Whole electrons as constraints: hydrazoic acid (HNNN) as the N2–N3 bond stretches, (6e, 6o)

The model geometry is planar Cs, with these bond lengths in Å: N1–N2 1.23; N2–N3 1.13; N1–H 0.99. Angles: N1–N2–N3 180°, H–N1–N2 116°. From there N2–N3 is set to r = 1.13, 2.3, 2.8 and 3.6 Å, the pieces moving rigidly. At each point H is the Coulomb Hamiltonian of 6 electrons in the 6 active orbitals of a ¹A″ CASSCF/cc-pVDZ solution, with 8 inner orbitals (7 a′, 1 a″) kept full. The orbitals are instead those of ¹A′ at 1.13, 2.3 and 2.8 Å. This finite model is defined by its integrals in double precision, and its lower bounds say nothing about the continuum.

The active orbitals are rotated to diagonalize their Löwdin population on one side of the bond, A (N1, N2 and H), assigned to A if that exceeds ½, and made natural within each side. At 3.6 Å, A has orbitals 1, 2 and 3 of these (Cs labels):
1 (a′): on N2; N2 2s 62%, N2 2p 37%
2 (a′): in-plane π*(N1–N2); N2 2p 83%, N1 2p 10%
3 (a″): π*(N1–N2); N2 2p 49%, N1 2p 34%, non-valence 17%
4 (a′): N3 2p
5 (a″): N3 2pπ
6 (a′): N3 2p

E(r) is H's lowest singlet eigenvalue, in millihartree (mEh) from −163.981 hartree, and the stretching energy is E(3.6 Å) − E(1.13 Å). Do the density-matrix lower bounds share out fractions of an electron, and what does it buy to forbid that?

Energy bounds are rounded outwards (lower ones down, upper ones up). The gaps and percentages that follow come from the printed numbers, and are rounded up where marked ≤.

⟨H⟩ is linear in the one- and two-electron density matrices (the moments), so its minimum under conditions that every state obeys is a lower bound, here certified in interval arithmetic. The minimizing moments are called the optimum. With annihilators a, occupations n = a†a and their total N, ⟨B†B⟩ ≥ 0 for any linear combination B of monomials aa (D), a†a† (Q) or a†a (G). For aaa (T1) or a†aa (T2), the three-electron terms cancel in ⟨B†B + BB†⟩ ≥ 0. The moments are spin-invariant, and obey the sum rules ⟨X(N − 6)⟩ = ⟨XS_z⟩ = 0 for X = 1 or a†a.

A count K, meaning a sum of occupations with integer coefficients, has integer eigenvalues, so ⟨(K − j)(K − j − 1)⟩ ≥ 0 for every whole j. This cut is linear in the moments. It says that if ⟨K⟩ has the fractional part f, then K's variance is at least f(1 − f), where G only asks for 0.

Full CI gives a numerically exact trial state Ψ, and a stretching energy of 267.563 mEh. Each lower bound below is followed by its gap to the trial energy, as a share of that. N_A counts the active electrons on A, and is listed by its mean and variance (rounded and uncertified).
r | E ≤ | N_A in Ψ | E ≥ by DQG | its N_A | E ≥ by DQG+T1+T2 | its N_A
1.13 Å | −0.284 | 2.791, 0.811 | −4.89 (1.7%) | 2.792, 0.784 | −1.095 (0.30%) | 2.791, 0.804
2.3 Å | 275.492 | 2.965, 0.046 | 269.56 (2.2%) | 2.952, 0.050 | 275.188 (0.11%) | 2.964, 0.046
2.8 Å | 269.264 | 2.996, 0.006 | 267.13 (0.80%) | 2.994, 0.007 | 269.220 (0.016%) | 2.995, 0.006
3.6 Å | 267.279 | 3.000, 0.000 | 265.890 (0.52%) | 3.000, 0.000 | 267.277 (≤ 0.00075%) | 3.000, 0.000
At 3.6 Å neither optimum clearly breaks the cut for N_A, but other counts can still be too sharp.

At 3.6 Å, Ψ has the leading weights |210210⟩ 0.368, |210012⟩ 0.364, |210111⟩ 0.261, |012210⟩ 0.0024 (digits are occupations), and the mean occupations 1.99, 1.00, 0.01, 1.00, 1.00, 1.00. The DQG optimum has 1.98, 1.00, 0.02, 1.00, 1.00, 1.00. Another singlet lies within 1 mEh of Ψ, so a difference in occupations need not be an error. A search over coefficients 0 and ±1 now adds, at first one at a time, cuts that are violated by over 0.001 (n with no arrow counts both spins). Each line describes the optimum under the cuts above it, only the first few are shown, and a sum marked ≈ was taken before rounding. From DQG, each line's cut is the best of up to six tried.

From DQG, where E ≥ 265.890:
K = n₁↑ + n₂↓ + n₃↑ − n₁↓ − n₃↓ has the mean 0.500 and the variance 0.239, below 0.500×0.500 = 0.250 (in Ψ, 0.500 and 0.250). Imposing ⟨K(K − 1)⟩ ≥ 0 gives E ≥ 266.754, with 62% of the gap closed.
K = n₁↑ + n₂↓ + n₃↓ − n₁↓ − n₃↑ has the mean 0.5000 and the variance 0.2412, below 0.5000×0.5000 = 0.2500 (in Ψ, 0.5000 and 0.2502). Imposing ⟨K(K − 1)⟩ ≥ 0 gives E ≥ 267.049, with 83% of the gap closed so far.

At 2.3 Å, the orbitals are 1 [on N2, a′], 2 [in-plane π*(N1–N2), a′], 3 [π*(N1–N2), a″], 4 [N3 2pπ, a″], 5 [N3 2p, a′] and 6 [N3 2p, a′], with the first 3 on A. Ψ has the leading weights |210210⟩ 0.701, |210012⟩ 0.243, |110211⟩ 0.034, |012210⟩ 0.0045, and the mean occupations 1.95, 1.00, 0.02, 1.50, 1.00, 0.53. The DQG optimum has 1.93, 1.00, 0.03, 1.48, 1.03, 0.53.

From DQG, where E ≥ 269.56:
K = n₁↓ + n₃↑ + n₄↑ + n₆↓ − n₂↓ has the mean 0.965 + 0.013 + 0.740 + 0.267 − 0.498 ≈ 1.488 and, from its terms' variances and covariances, the variance 0.034 + 0.013 + 0.192 + 0.196 + 0.250 + 2(−0.011 + 0.001 − 0.025 − 0.004 − 0.008 + 0.003 + 0.003 − 0.158 − 0.042 − 0.007) ≈ 0.191, below 0.488×0.512 = 0.250 (in Ψ, 1.501 and 0.252). Imposing ⟨(K − 1)(K − 2)⟩ ≥ 0 gives E ≥ 269.63, with 1.2% of the gap closed.
K = n₁↑ + n₆↑ − n₁↓ has the mean 0.2666 and the variance 0.1911, below 0.2666×0.7334 = 0.1955 (in Ψ, 0.2661 and 0.1964). Imposing ⟨K(K − 1)⟩ ≥ 0 gives E ≥ 269.70, with 2.4% of the gap closed so far.
K = n₂ + n₅↑ has the mean 1.517 and the variance 0.238, below 0.517×0.483 = 0.250 (in Ψ, 1.499 and 0.250). Imposing ⟨(K − 1)(K − 2)⟩ ≥ 0 gives E ≥ 269.77, with 3.5% of the gap closed so far.
K = n₁↑ + n₃↑ + n₆↑ has the mean 1.2452 and the variance 0.1799, below 0.2452×0.7548 = 0.1851 (in Ψ, 1.2497 and 0.1879). Imposing ⟨(K − 1)(K − 2)⟩ ≥ 0 gives E ≥ 269.80, with 4.0% of the gap closed so far.
K = n₁↑ + n₃↑ + n₄↑ has the mean 1.7139 and the variance 0.1996, below 0.7139×0.2861 = 0.2042 (in Ψ, 1.7338 and 0.1954). Imposing ⟨(K − 1)(K − 2)⟩ ≥ 0 gives E ≥ 269.84, with 4.7% of the gap closed so far.

The lower bounds after up to 36 such cuts each (at most 12 a round), with the share of each gap that the cut for N_A alone closes, and that all of them close (– if the search found none violated by over 0.001 at the start, or there was no gap):
r | DQG and cuts | N_A alone | all cuts | DQG+T1+T2 and cuts | N_A alone | all cuts
1.13 Å | −4.89 (1.7%) | – | – | −1.095 (0.30%) | – | –
2.3 Å | 269.93 (2.1%) | – | 6.2% | 275.188 (0.11%) | – | –
2.8 Å | 267.662 (0.60%) | – | 25% | 269.220 (0.016%) | – | –
3.6 Å | 267.050 (0.086%) | – | 84% | 267.277 (≤ 0.00075%) | – | –

At 3.6 Å, DQG with cuts (3.3 s, the whole search included) is still looser than DQG+T1+T2 without (0.6 s). In this orbital space the stretching energy is at least 265.890 − (−0.284) = 266.174 mEh by DQG, and at least 267.277 − (−0.284) = 267.561 by DQG+T1+T2.